A particle in a convex heptagon

The vertices are A(2, 0), B(5, 1), C(5, 2), D(4, 5), E(1, 5), F(0, 2) and G(0, 1). Bound the lowest eigenvalue λ of the continuum −∇² with hard walls.

Bounds are rounded outwards (lower ones down, upper ones up), and mean energies are rounded up. Gaps and errors come from the printed bounds.

Each side has a linear function d that vanishes on it, and a point's distance from it is d/|∇d|.

side | function | length | value at (5/2, 5/2) | length/distance
AB | d₁ = 3y + 2 − x | √10 | 7 | 10/7
BC | d₂ = 5 − x | 1 | 5/2 | 2/5
CD | d₃ = 17 − 3x − y | √10 | 7 | 10/7
DE | d₄ = 5 − y | 3 | 5/2 | 6/5
EF | d₅ = 3x + 2 − y | √10 | 7 | 10/7
FG | d₆ = x | 1 | 5/2 | 2/5
GA | d₇ = x + 2y − 2 | √5 | 11/2 | 10/11

The area is S = 19.5, the perimeter P = 16.723, and the last column adds up to Q = 7.1948. As 3d₁ + 4d₃ + 5d₅ = 84, the inradius is R ≤ 84/(3√10 + 4√10 + 5√10) ≤ 2.214. With j = 2.4048255… the first zero of J₀, the classical inequalities for convex regions give:

name | inequality | bound
Hersch | λ ≥ (π/2R)² | 0.5033
Makai | λ ≥ (πP/4S)² | 0.4536
Faber–Krahn | λ ≥ πj²/S | 0.9317
Pólya–Szegő | λ ≤ j²Q/2S | 1.067
Pólya | λ ≤ (πP/2S)² | 1.815

Next, |∇ψ|² = (∂yψ)² + (∂xψ)². The longest chords in these directions are 5×(0, 1) (between A and (2, 5)) and 5×(1, 0) (between G and B). On a chord t×v, the squared derivative along v costs at least π²/t², so λ ≥ π²(1/25 + 1/25) ≥ 0.7895.

Barta's bound is the infimum of −∇²φ/φ for a positive φ. With φ = d₁^0.7 d₂^0.4 d₃^0.6 d₄^0.8 d₅^0.6 d₆^0.4 d₇^0.4 that ratio is

2.1/d₁² + 0.24/d₂² + 2.4/d₃² + 0.16/d₄² + 2.4/d₅² + 0.24/d₆² + 1.2/d₇² − 0.56/(d₁d₂) + 3.36/(d₁d₄) + 5.04/(d₁d₅) + 0.56/(d₁d₆) − 2.8/(d₁d₇) − 1.44/(d₂d₃) + 1.44/(d₂d₅) + 0.32/(d₂d₆) + 0.32/(d₂d₇) − 0.96/(d₃d₄) + 5.76/(d₃d₅) + 1.44/(d₃d₆) + 2.4/(d₃d₇) − 0.96/(d₄d₅) + 1.28/(d₄d₇) − 1.44/(d₅d₆) − 0.48/(d₅d₇) − 0.32/(d₆d₇).

Exact Bernstein coefficients on 15 triangles show it to be at least 0.702. At (2.5, 2.7), where d = (7.6, 2.5, 6.8, 2.3, 6.8, 2.5, 5.9), it is 0.7042. This bound is below Faber–Krahn's.

Crouzeix–Raviart elements prove λ₂ ≥ 2.34, so Temple's bound is mean − variance/(2.34 − mean). The trial states are d₁d₂d₃d₄d₅d₆d₇ times a polynomial. The mean energy and variance below belong to the polynomial that is best for Temple, and Rayleigh's upper bound has its own.

degree | terms | mean | variance | Temple | Rayleigh | gap/Rayleigh | time
0 | 1 | 1.050 | 0.533 | 0.636 | 1.050 | 39% | 5 ms
1 | 3 | 1.076 | 0.5474 | 0.642 | 1.043 | 38% | 6 ms
2 | 6 | 1.04402 | 0.4893 | 0.6664 | 0.9968 | 33% | 8 ms
4 | 15 | 1.1765 | 0.4348 | 0.8027 | 0.9843 | 18% | 10 ms
6 | 28 | 1.27714 | 0.43064 | 0.8719 | 0.9805 | 11% | 20 ms
8 | 45 | 1.3112 | 0.4204 | 0.9025 | 0.9791 | 7.8% | 40 ms

Lehmann–Goerisch with 916 quintic finite-element functions gives 0.9777848 ≤ λ ≤ 0.9777860. Measured from the latter, Temple's error at degree 8 is about 57 times Rayleigh's. At F, with 161.6°, ψ grows as r^1.11, but these polynomials as r².